⁵³Mn in the f7/2–p3/2–f5/2–p1/2 shell model with a Gaussian force, spin 1/2

⁵³Mn is modelled as five protons outside an inert ⁴⁸Ca core, in the finite basis of the orbits 0f7/2, 1p3/2, 0f5/2 and 1p1/2 at ε = 0, 3.5, 4.7 and 6 MeV. They interact only through the force v exp(−r₁₂²/b²), for oscillator orbitals of length b, with v = −30 MeV in spin singlets and 0 MeV in triplets. Bound E, the lowest of the 107 levels with spin I = 1/2.

Bounds are rounded outwards (lower ones down, upper ones up). Gaps come from the printed numbers, and each set of other percentages is rounded to sum to 100%, counting any unlisted rest.

Some diagonal elements of the interaction V, in MeV:
f7/2–f7/2, J = 0, 2, 4, 6: −1.98, −0.84, −0.41, −0.28
f7/2–p3/2, J = 2…5: −1.22, −0.23, −0.46, 0
f7/2–f5/2, J = 1…6: 0, −0.20, 0, −0.46, 0, −1.66
p3/2–p3/2, J = 0, 2: −1.84, −0.58
p3/2–f5/2, J = 1…4: 0, −0.20, −0.13, −0.82
f5/2–f5/2, J = 0, 2, 4: −1.48, −0.60, −0.25
Between J = 0 pairs in f7/2, p3/2, f5/2, p1/2, V ≈ [−1.98, −0.66, −1.71, −0.47; −0.66, −1.84, −0.57, −1.30; −1.71, −0.57, −1.48, −0.40; −0.47, −1.30, −0.40, −0.92].

Average over all determinants of (f7/2)⁵. Pair counts times means of the unrounded V are 10·(−0.481) for f7/2–f7/2. With Σε = 0, this centroid, taken without regard to spin, is −4.81.

H is the sum over 10 pairs of V + (ε₁ + ε₂)/4, whose lowest eigenvalues are at least −3.199 (J = 0), −1.869 (J = 2), −1.169 (J = 4) and −1.070 (J = 6). So E ≥ 10·(−3.199) ≥ −31.99. By Sasaki's bound one pair state holds at most (5 − 1)/2 = 2 pairs, so filling the multiplets gives E ≥ 2·(−3.199) + 8·(−1.869) ≥ −21.35.

Minimizing ⟨H⟩ over two-body density matrices that obey necessary conditions gives a lower bound. Coupled to good angular momentum, the matrix has 94 entries, with ⟨I²⟩ = 3/4. D, Q and G require ⟨O†O⟩ ≥ 0 for O = aa, a†a† and a†a, and T1 and T2 require ⟨O†O + OO†⟩ ≥ 0 for a†a†a† and a†a†a, in blocks labelled by the rank of O. Where a row's optimum clearly violates a block not yet imposed, one is named.
conditions | blocks, largest size | E ≥ | gap | violated eigenvalue | time
D | 7, 8 | −22.27 | 458% | G(1): −0.87 | 20 ms
DQ | 14, 8 | −22.27 | 458% | G(1): −0.87 | 30 ms
DG | 15, 13 | −7.65 | 113% | T2(3/2): −0.0080 | 60 ms
DQG | 22, 13 | −7.65 | 113% | T2(3/2): −0.0080 | 60 ms
+T1 | 31, 28 | −7.65 | 113% | T2(3/2): −0.0080 | 0.2 s
+T2 | 41, 89 | −7.56 | 110% | – | 2 s
From above, diagonalization (1,651 states, 0.3 s) gives −2.89. So −7.56 ≤ E ≤ −2.89 MeV, with the lower bound from the +T2 row, whose own certificate isn't printed. Gaps to that upper bound are shares of 4.23 MeV, the depth of V's lowest eigenvalue.

In the trial state, the DQG certificate's squares make up its gap of 4.76 MeV (G 77%, D 23%). Of its 8 G blocks, these matter most. Listed, from unrounded values, are the lowest eigenvalue at the DQ optimum, the MeV lost if the block is dropped, its squares' value in the trial state, and the main transitions in its leading square.
block | eigenvalue | loss | value | transitions
(1) | −0.87 | 4.6 | 1.29 | 59% f5/2→f7/2, 12% p3/2→p3/2, 9% f7/2→f7/2
(3) | −0.71 | 0.42 | 1.48 | 34% p1/2→f7/2, 19% p3/2→f7/2, 18% f5/2→f7/2
(5) | −0.46 | 0.22 | 0.36 | 70% p3/2→f7/2, 22% f7/2→f7/2, 4% f5/2→f7/2
(2) | −0.44 | 0.11 | 0.50 | 54% f5/2→f7/2, 17% p3/2→f7/2, 12% p1/2→p3/2
(4) | −0.41 | 0.018 | 0.06 | 57% f5/2→f7/2, 35% p1/2→f7/2

The orbits' occupations (uncertified), and the number of pairs in the fullest J = 0 state:
optimum | f7/2 | p3/2 | f5/2 | p1/2 | pairs
DQ | 3.04 | 0.54 | 1.25 | 0.18 | 5.63
DQG | 4.77 | 0.06 | 0.15 | 0.01 | 1.58
+T1 | 4.77 | 0.06 | 0.15 | 0.01 | 1.58
+T2 | 4.79 | 0.06 | 0.14 | 0.01 | 1.59
diagonalization | 3.84 | 0.79 | 0.24 | 0.13 | 0.47

The lowest level of each of these spins, with the same H, has these two lower bounds and upper bound:
I | DQG | +T2 | E ≤
1/2 | −7.65 | −7.56 | −2.89
3/2 | −7.59 | −7.47 | −5.41
5/2 | −7.48 | −7.32 | −5.90
7/2 | −7.31 | −7.09 | −6.52
9/2 | −7.10 | −6.78 | −5.26
11/2 | −6.82 | −6.38 | −5.40
13/2 | −6.47 | −5.89 | −2.34
These figures can't order I = 1/2, 3/2, 5/2 or 9/2 against I = 7/2. Above the I = 7/2 level, I = 11/2 lies at 0.14 to 1.69 and I = 13/2 lies at 0.63 to 4.75 MeV.